The C16–C17 π bond order in the tetracene radical cation from density matrices under an energy cap

The tetracene radical cation, C₁₈H₁₂⁺, has the SMILES c1ccc2cc3cc4ccccc4cc3cc2c1 when neutral, whose order numbers its heavy atoms. It is held planar, with these (y, z) in Å and their images under y → −y and z → −z: C1 (−0.71, −4.89), C3 (1.41, −3.70), C4 (0.72, −2.46), C5 (1.41, −1.23), C6 (0.73, 0). Hydrogens lie on the outer bisectors, with C–H = 1.09 Å. Ĥ is the Coulomb Hamiltonian of 9 of its 17 valence π electrons (110 electrons in all are frozen) in 8 orbitals: π₅² π₆² π₇² π₈² π₉¹ of Hartree–Fock (ROHF) in 6-31G, and the lowest 3 of the 9 virtual π combinations closest to the STO-3G space. Its rounded integrals define a finite-basis problem, not the continuum one. Energies are in mEh, with totals counted from E(ROHF) = −688.180 Eh. The spin-averaged Fock levels are π₅ −514, π₆ −505, π₇ −452, π₈ −441, π₉ −286, π₁₀ −48, π₁₁ 50 (12% each on C15 and C6) and π₁₂ 56. Percentages are uncertified weights of orbitals on atoms and, below, of vectors in excitations i → a of the ROHF determinant (only the largest are listed).

ψ is the lowest of 588 ²Au states (in D₂h), and A is the C16–C17 π bond order, ½(u†v + v†u) summed over spin, for their atomic p_x orbitals u and v, averaged over its D₂h images. Operators are projected on these states. Atomic orbitals are the valence STO-3G functions, projected on all valence π orbitals, inactive ones included, and Löwdin-orthogonalized. Enclose ⟨A⟩ in ψ by semidefinite programs over the 316 elements of the spin-averaged one- and two-electron density matrices, given the electron number N, the spin S and an upper bound U on the energy. Only the mean of S² is imposed, which is weaker than working in the state of largest S_z. Bounds are rounded outwards. Widths are taken from the printed bounds; other table entries, intermediate steps and diagnostics use unrounded values.

The one-electron matrix of A has the rounded eigenvalues −0.0661, −0.0381, −0.0319, −0.0123, 0.03, 0.0454, 0.0563, 0.1096, and the frozen electrons add 0.3681. Filling the unrounded ones from either end with 5 up spins and 4 down spins gives A₋ = 0.101 ≤ A ≤ A₊ = 0.839. Shell by shell, ROHF gives 0.36810 (frozen electrons) + 2×0.04726 (π₅) + 2×0.04033 (π₆) + 2×0.00305 (π₇) − 2×0.01924 (π₈) + 0.05694 (π₉) ≈ 0.5678. Every state has ⟨O†O⟩ ≥ 0 for O ~ aa (D), a†a† (Q) and a†a (G), and ⟨O†O + OO†⟩ ≥ 0 for aaa (T1) and a†aa (T2). For O ~ a†a that keep its spin and spatial symmetry, the eigenstate ψ also obeys 4 Brillouin equations ⟨[Ĥ, O]⟩ = 0 (B) and, being the lowest, stability, ⟨[O†, [Ĥ, O]]⟩ ≥ 0 (St). So ⟨A⟩ lies between the extremes of A over all density matrices that pass these tests and have ⟨Ĥ⟩ ≤ U; no gap is needed. With U = −34.49, from full CI, verified dual solutions give these intervals, whose widths are in units of 0.00208, the distance from ROHF's 0.56785 to the uncertified true 0.56993:
conditions | largest block | seconds | energy ≥ | ⟨A⟩ | width
D and occupations ≤ 2 | 12 | 0.23 | −2179 | [A₋, 0.839] | 350
DQ | 12 | 0.25 | −262 | [0.366, 0.701] | 160
DQG | 16 | 0.59 | −51 | [0.521, 0.621] | 48
DQG + B | 16 | 0.81 | −51 | [0.546, 0.594] | 23
DQG + T1 + T2 | 128 | 21 | −38.9 | [0.544, 0.597] | 25
DQG + T1 + T2 + B | 128 | 21 | −38.9 | [0.560, 0.580] | 9.6

B removes 52% of the DQG width. It cannot raise the energy bound, since the relaxed set is closed under orbital rotations. T1 and T2 take the distance from that bound to U from 16.51 to 4.41, for which a square-root law predicts a width of 0.1×√(4.41/16.51) ≈ 0.052; it is 0.053. Keeping occupations between 0 and 2, DQG + B gives [0.532, 0.602] without D, [0.537, 0.619] without Q and [0.380, 0.661] without G.

On states of this N and S, with the squares O†O sorted by O's spin, the DQG certificates read, with rounded multipliers, A − 0.521 ⪰ 0.00151(U − Ĥ) + squares, whose mean in ψ includes 42% from singlet G, 20% from triplet G and 15% from singlet D; and 0.621 − A ⪰ 0.00151(U − Ĥ) + squares, whose mean in ψ includes 46% from singlet G, 24% from triplet G and 11% from singlet Q. DQG's extreme one-electron density matrices (uncertified) differ most in:
element | of A | at the minimum | in ψ | at the maximum
π₆–π₉ | 0.0604 | −0.138 | 0.033 | 0.226
π₈–π₁₁ | 0.0305 | −0.148 | 0.001 | 0.167
π₇–π₁₂ | 0.0385 | −0.138 | −0.019 | 0.092
π₅–π₁₀ | 0.0319 | −0.073 | 0.031 | 0.104
The minimum has |⟨[Ĥ, O]⟩| = 96 for the rotation of π₇ into π₁₂, and a violated doublet T2 condition, led by a†(π₉) a(π₁₀) a(π₇). The maximum has |⟨[Ĥ, O]⟩| = 98 for the rotation of π₇ into π₁₂, and a violated doublet T2 condition, led by a†(π₁₂) a(π₇) a(π₁₀).

Looser caps give these intervals, beside the extremes over genuine states under the same cap:
cap U | all ²Au states (uncertified) | DQG | DQG + B | DQG + B + St
none | – | [A₋, 0.839] | [0.205, 0.730] | [0.268, 0.697]
0 (ROHF) | [0.498, 0.642] | [0.482, 0.657] | [0.517, 0.619] | [0.517, 0.619]
−33.0 (CISD) | [0.555, 0.585] | [0.518, 0.623] | [0.544, 0.596] | [0.544, 0.596]
−34.49 (full CI) | [0.5691, 0.5708] | [0.521, 0.621] | [0.546, 0.594] | [0.546, 0.594]

Under the ROHF cap, DQG + B gives a narrower interval than perfect knowledge of which density matrices belong to states would. With no cap, B and St leave 58% of DQG's interval, and B alone 71%. Every interval contains the ROHF value, 0.5678, so the direction of the correlation shift is not decided.